Bounds on the spin states of a triangle of two-orbital ions with eight electrons

The cluster has six orbitals and eight electrons, with model parameters in eV:
- ions A, B and C: orbitals a and b at ε = 0, with a raised by 1; U = 1.5, J = 0.3
Each atom has Σ εᵢnᵢ + U Σ nᵢ↑nᵢ↓, plus Kanamori's (U − 5J/2)nᵢnⱼ − 2J Sᵢ·Sⱼ + J(c†ᵢ↑c†ᵢ↓cⱼ↓cⱼ↑ + h.c.) for each pair of its orbitals. The hopping −t Σσ (c†ᵢσ cⱼσ + h.c.) has t = 0.4 for A(a)–B(a), B(a)–C(a) and A(a)–C(a).

E(S) is this finite model's lowest energy with total spin S, measured from 9.46 eV, the rounded minimum without hopping. Which spin is lowest, and how much of the Hilbert space does a proof need?

Bounds are rounded outwards (lower ones down, upper ones up, after a tiny safety margin that can shift even round values). Unless stated otherwise, differences and percentages come from the printed numbers.

Write n(s) for an atom with n electrons and spin s. The atomic multiplets used below are
- A, B and C: 0(0) at 0; 1(1/2) at 0 and 1; 2(0) at 1.456, 2.2 and 3.544; 2(1) at 1.6; 3(1/2) at 4 and 5; 4(0) at 8

Sort the states of spin S into classes by the multiplet on each atom, merging classes that differ by a symmetry of the bond pattern. If a state's parts have lengths xₖ, then ⟨H⟩ ≥ Σ fₖxₖ² − 2Σ τₖₗxₖxₗ, where fₖ is class k's atomic energy and τₖₗ, for l < k, is the norm of the hopping between two classes. So this comparison matrix's lowest eigenvalue bounds E(S) from below. H also conserves the parity of the electron count in each of {A(a), B(a), C(a)}, A(b), B(b) and C(b), so each parity sector can have its own matrix, and E(S) is at least the least of their bounds. Numerically a lowest state lies in (even, even, even, even) for S = 0 and (odd, even, odd, even) for S = 1. There the matrix has seven classes for S = 0 and eight classes for S = 1. Hopping within a class lowers f by the amount shown.

class | A B C | f | τ to earlier rows, S = 0 | τ to earlier rows, S = 1 | x² at the bound, S = 0 | true weight
1 | 3(1/2) 3(1/2) 2(0) | −0.004 | 0.783 within | no such state | 0.850 | 0.852
2 | 3(1/2) 3(1/2) 2(1) | 0.14 | no such state | – | – | –
3 | 3(1/2) 3(1/2) 2(0) | 0.74 | no such state | – | – | –
4 | 3(1/2) 3(1/2) 2(0) | 0.996 | no such state | 0.560 to 2, 0.396 to 3, 0.392 within | – | –
5 | 4(0) 2(0) 2(0) | 1.452 | 1.12 to 1 | no such state | 0.146 | 0.145
6 | 4(0) 2(1) 2(0) | 1.596 | no such state | 0.792 to 2, 0.400 to 4 | – | –
7 | 3(1/2) 3(1/2) 2(0) | 2.084 | 0.115 to 1, 0.0169 within | no such state | 0.002 | 0.002
8 | 4(0) 3(1/2) 1(1/2) | 2.54 | no such state | 0.566 to 2, 0.400 to 3, 0.396 to 6, 0.400 within | – | –
9 | 3(1/2) 3(1/2) 2(0) | 3.084 | no such state | 0.0821 to 2, 0.0581 to 3, 0.0575 to 4, 0.00843 within | – | –
10 | 4(0) 2(0) 2(0) | 3.54 | 0.116 to 1, 0.792 to 7 | no such state | 0.001 | 0.0009
11 | 4(0) 3(1/2) 1(1/2) | 3.54 | 0.0821 to 1, 0.115 to 5, 0.560 to 7, 0.566 to 10, 0.400 within | no such state | 0.001 | 0.00003
12 | 4(0) 2(1) 2(0) | 3.684 | no such state | 0.116 to 2, 0.0581 to 8, 0.400 to 9 | – | –
13 | 4(0) 3(1/2) 1(1/2) | 4.54 | no such state | 0.0581 to 4, 0.0581 to 6, 0.396 to 9, 0.396 to 12 | – | –
14 | 4(0) 2(0) 2(0) | 5.628 | 0.164 to 7, 0.115 to 11 | no such state | <10⁻⁵ | <10⁻⁵
15 | 4(0) 4(0) 0(0) | 6.54 | 0.800 to 11 | no such state | 0.00002 | <10⁻⁵

With their entries unrounded, the matrices' lowest eigenvalues are at least −1.2641 and −0.7699. Next, keep all states below a cut in f. Alone they give an upper bound. Keeping their coupling to the rest, whose own block is replaced by floors from its comparison matrix, gives a lower bound. For S = 0 the cuts keep 15, 60 and 102 of 105 states. The last row is a verified diagonalization, and the others took 0.3 s in all.

method | E(0) | E(1)
classes by charge alone | ≥ −1.519 | ≥ −1.023
classes by multiplet | ≥ −1.265 | ≥ −0.770
classes by multiplet and parity | ≥ −1.265 | ≥ −0.770
cut at 1 eV | [−1.265, −0.787] | [−0.563, −0.395]
cut at 3 eV | [−1.259, −1.254] | [−0.480, −0.475]
cut at 6 eV | [−1.259, −1.258] | [−0.480, −0.479]
all states | [−1.2582, −1.2581] | [−0.4794, −0.4793]

For S = 0 the multiplet bound in the sector shown misses the last row's upper end by 0.006 eV, or 0.48% of |E(0)|, which measures the gain from hopping. Making the true state's couplings between classes all negative accounts for 83% of the unrounded slack; that part is interference around loops of classes. The ground state is a singlet, as the same diagonalization puts the spins not shown at or above 0.13 eV, and the triplet is 778.7 to 778.9 meV higher. Given its upper bound, the rows down to classes by charge alone already exclude the other spin shown.

With every hopping scaled, the bound by multiplet and parity and a numerical eigenvector give these brackets.

factor | E(0) | E(1) | width/|E(0)|
0.25 | [−0.24676, −0.24659] | [−0.10245, −0.10212] | 0.069%
0.5 | [−0.5553, −0.5542] | [−0.2020, −0.2005] | 0.20%
1.5 | [−2.026, −2.010] | [−1.522, −1.012] | 0.80%
2 | [−2.811, −2.781] | [−2.312, −1.577] | 1.1%